14 + 7 + 4 unequal charges on the sphere S³ with the Coulomb repulsion 1/r

25 classical particles lie on the unit sphere in ℝ⁴: 14 of kind A with charge q = 1, 7 of kind B with charge q = 3 and 4 of kind C with charge q = 10. A pair at chord distance r has the energy qq′ times 1/r. Enclose the lowest total energy E₀.

Bounds are rounded outwards (lower ones down, upper ones up). Unless stated otherwise, gaps come from the printed bounds, and shares of the gap are rounded so that they add up.

With t = x·y = 1 − r²/2, two unit charges have f(t) = 1/(2 − 2t)^(1/2). The zonal polynomials of S³ are P₁ = t, P₂ = (4t² − 1)/3, P₃ = 2t³ − t, P₄ = (16t⁴ − 12t² + 1)/5, … By the addition theorem, Σ_ij z_i z_j P_k(t_ij) ≥ 0 for any weights z.

First take z = q. Then any h = Σ c_k P_k ≤ f with c₁, c₂, … ≥ 0 gives E₀ ≥ [5625c₀ − 477h(1)]/2, as Σq = 75 and Σq² = 477. That is the Delsarte–Yudin problem for M = 625/53 ≈ 11.792 equal particles. If their low multipoles vanished, a particle's partners would have Σ t^j = M⟨t^j⟩ − 1, with the uniform average ⟨t^j⟩, that is −1, 1.9481, −1, 0.4741, … The best h of degree m touches f at the nodes t of their Gauss or Radau rule, with weights w, and proves 238.5 Σ w f. The table uses the unrounded t and w.
m | t (w) | f(t) | lower bound
1 | −0.093 (10.79) | 0.6765 | 1741
2 | −1 (1.86), 0.097 (8.93) | 0.5000, 0.7440 | 1806.6
3 | −0.655 (3.8), 0.213 (6.99) | 0.5497, 0.7972 | 1827.4

A single h touches f at the same t for all pairs, whatever their charges. Instead give pairs of the kinds a and b their own h_ab = c_ab + Σ G_k[a, b] P_k ≤ f. If the matrices G_k are positive semidefinite, each multipole term T_k = ½ Σ_ij q_i q_j G_k[a_i, a_j] P_k(t_ij) is nonnegative, and E is a constant plus Σ_pairs qq′(f − h_ab) + Σ T_k. A certificate of degree 3, checked in interval arithmetic, is
h_AA = 0.78543 + 0.5334 P₁ + 0.352 P₂ + 0.2336 P₃
h_AB = 0.78827 + 0.51 P₁ + 0.3195 P₂ + 0.174 P₃
h_AC = 0.77881 + 0.4432 P₁ + 0.2232 P₂ + 0.0792 P₃
h_BB = 0.78718 + 0.4877 P₁ + 0.2902 P₂ + 0.1303 P₃
h_BC = 0.77331 + 0.4238 P₁ + 0.2026 P₂ + 0.0592 P₃
h_CC = 0.75368 + 0.3683 P₁ + 0.1416 P₂ + 0.027 P₃
The G_k pass an exact positivity test, with determinants 8.5×10⁻¹⁰, 5.0×10⁻⁹, 1.4×10⁻⁸. The constant is qq′c_ab for each pair, less ½q² Σ_k G_k[a, a] for each particle:
E₀ ≥ 91 × 0.78543 + 294 × 0.78827 + 560 × 0.77881 + 189 × 0.78718 + 840 × 0.77331 + 600 × 0.75368 − 7 × 1.119 − 31.5 × 0.9082 − 200 × 0.5369 = 1846.10323.

Semidefinite programs give the best certificates. The middle columns are the dual optimum's nearest shell with at least 0.05 partners, as t (partners), and are uncertified.
degree | A around A | A around B | A around C | B around B | B around C | C around C | lower bound | seconds
1 | 0.056 (13) | 0.029 (14) | −0.07 (14) | 0.002 (6) | −0.1 (7) | −0.213 (3) | 1745 | 0.06
2 | 0.328 (10.88) | 0.287 (12.6) | 0.13 (10.33) | 0.243 (4.82) | 0.078 (5.52) | −0.121 (3) | 1815.0 | 0.09
3 | 0.588 (8.95) | 0.519 (5.47) | 0.242 (9.08) | 0.447 (3.63) | 0.165 (5.26) | −0.118 (2.48) | 1846.17 | 0.1
4 | 0.661 (7.52) | 0.567 (3.52) | 0.275 (9.45) | 0.47 (4.4) | 0.183 (4.44) | −0.126 (2.72) | 1851.67 | 0.2
6 | 0.744 (3.3) | 0.603 (4.74) | 0.361 (7.41) | 0.465 (3.01) | 0.196 (4.63) | −0.09 (2.32) | 1856.57 | 0.3
10 | 0.742 (2.36) | 0.619 (4.33) | 0.365 (8.56) | 0.474 (3.64) | 0.196 (3.86) | −0.097 (2.42) | 1856.867 | 0.5
18 | 0.742 (2.36) | 0.619 (4.33) | 0.365 (8.57) | 0.474 (3.64) | 0.196 (3.86) | −0.097 (2.42) | 1856.867 | 1.0

The best of 800 numerical descents has its nearest pairs in these ranges (up to four in a row).
pairs | t (partners) | energy of all such pairs
A around A | 0.81 to 0.67 (2.29), 0.51 (0.14), 0.42 (0.14), 0.33 to −0.73 (10) | 72.4332
A around B | 0.71 to 0.43 (4.57), 0.3 (0.29), 0.24 (0.14), 0.17 to −0.46 (5.29) | 231.3494
A around C | 0.44 to 0.21 (8.25), 0.11 (0.25), −0.16 to −0.28 (1.75), −0.34 (0.25) | 427.2092
B around B | 0.53 to 0.38 (3.14), −0.29 to −0.36 (2.29), −0.91 (0.57) | 151.2740
B around C | 0.24 to 0.17 (4), −0.31 to −0.48 (2), −0.55 (0.25), −0.71 to −0.72 (0.5) | 590.2472
C around C | −0.04 to −0.07 (2), −0.67 to −0.68 (1) | 385.3469
So 1856.867 ≤ E₀ ≤ 1857.860. Relative to the correlation energy (the 327.0 saved over random positions), the gap is 9.3% with a single h of degree 3, and with matrices 35% at degree 1, 13% at 2, 3.6% at 3, 1.9% at 4, 0.39% at 6, 0.30% at 10 and 0.30% at 18.

From unrounded values, the last gap comes from f − h on AB pairs (16%), T₇ (13%), T₆ (12%), f − h on AC pairs (10%) and other terms, each no larger (49% in all). In the degree-18 certificate, the top eigenvectors of G₁, G₂, …, times the charges, weight a C 7.81, 5.31, 2.53, 0.07, −1.52, −1.82, −0.71 times as much as an A, against the charge ratio 10.